Sums of squares for a spin-½ chain of period two with XXX, YYZ and XZ terms

Each cell n ∈ ℤ has two spins ½, with Pauli matrices (Xₙ, Yₙ, Zₙ) and (X′ₙ, Y′ₙ, Z′ₙ), and

H = Σₙ [−X′ₙXₙ₊₁X′ₙ₊₁ − YₙY′ₙZₙ₊₁ + 1.5 XₙZ′ₙ].

Bound the ground-state energy per cell, e, by writing H as a constant plus squares.

Bounds are rounded outwards (lower ones down, upper ones up), but values after ≈ are rounded to the nearest. Gaps come from the printed numbers.

Term by term, e ≥ −3.5. Anticommuting terms do better, with a term shared among its translates where that helps: (−X′₁X₂X′₂ + 1.5X₁Z′₁)² = 3.25 and (−0.5Y₁Y′₁Z₂ − 0.5Y₂Y′₂Z₃)² = 0.5, so e ≥ −√3.25 − √0.5 ≥ −2.510.

A square A†A has a nonnegative mean, and a Pauli string's lies in [−1, 1]. Write ≃ for equality once summed over translates.
A = 6 + 3X₂Z′₂ − 4Y₁Y′₁Z₂ − 3Y₂Y′₂Z₃ has A†A = 70 + 36X₂Z′₂ − 48Y₁Y′₁Z₂ − 36Y₂Y′₂Z₃ − 18Z₂X′₂Z₃ ≃ 70 + 36X₁Z′₁ − 84Y₁Y′₁Z₂ − 18Z₁X′₁Z₂.
B = 6X′₂ − 9X′₁X₂ + 2iZ₁Y₂ − 6X′₁Z′₂ has B†B = 157 + 108X₂Z′₂ + 36Z₁X′₁Z₂ − 108X′₁X₂X′₂ ≃ 157 + 108X₁Z′₁ + 36Z₁X′₁Z₂ − 108X′₁X₂X′₂.
C = Y₁X′₁ − Z₁Y′₁ − iZ′₁Z₂ − iX₁Z₂ has C†C = 4 + 4X₁Z′₁ − 4Y₁Y′₁Z₂ − 4Z₁X′₁Z₂.
The summand of H is then ≃ (5/492) A†A + (3/328) B†B + (3/82) C†C − 2257/984 − (1/82) X′₁X₂X′₂, so e ≥ −2257/984 − 1/82 = −2269/984 ≈ −2.3059.

Matrix-product states of bond dimension χ give e ≤ −1.996 (χ = 2), −2.084 (χ = 4) and −2.094 (χ = 8 to 32). From its unrounded means, the best has ⟨A†A⟩ = 8.6, ⟨B†B⟩ = 9.8 and ⟨C†C⟩ = 0.82. With their weights these contribute 0.087 + 0.090 + 0.030 = 0.207 to its excess of about 0.212 over −2269/984, and the leftover strings the rest. The best product state found has −1.563, which puts the correlation energy at about 0.531. Gaps to −2.094 below are fractions of that.

A semidefinite program finds the best squares built from all strings, of limited length, in a window of sites (ordered 1, 1′, 2, …), with leftover terms of H bounded by their size:

most factors | most sites spanned | window | strings | e ≥ | gap | time
1 | 1 | 4 | 13 | −3.5 | 265% | 0.02 s
1 | 1 | 12 | 37 | −3.5 | 265% | 0.01 s
2 | 2 | 4 | 40 | −2.439 | 65% | 0.04 s
2 | 2 | 10 | 112 | −2.373 | 53% | 0.05 s
2 | 3 | 6 | 100 | −2.312 | 41% | 0.05 s
3 | 3 | 4 | 112 | −2.389 | 56% | 0.04 s
3 | 3 | 6 | 208 | −2.164 | 13% | 0.06 s
2 | 3 | 10 | 184 | −2.307 | 40% | 0.07 s
3 | 3 | 8 | 304 | −2.162 | 13% | 0.1 s
3 | 3 | 12 | 496 | −2.162 | 13% | 0.1 s
3 | 4 | 6 | 397 | −2.149 | 10% | 0.2 s
4 | 4 | 6 | 640 | −2.149 | 10% | 0.3 s
4 | 4 | 8 | 1024 | −2.143 | 9.2% | 0.6 s

So −2.143 ≤ e ≤ −2.094. The lower bound comes from the row (4, 4, 8), by a separate certificate that is not printed.

uncertified mean | best row's optimum | trial state
X′ₙXₙ₊₁X′ₙ₊₁ | 0.681 | 0.642
YₙY′ₙZₙ₊₁ | 0.600 | 0.550
XₙZ′ₙ | −0.574 | −0.602
ZₙX′ₙZₙ₊₁ | −0.365 | −0.357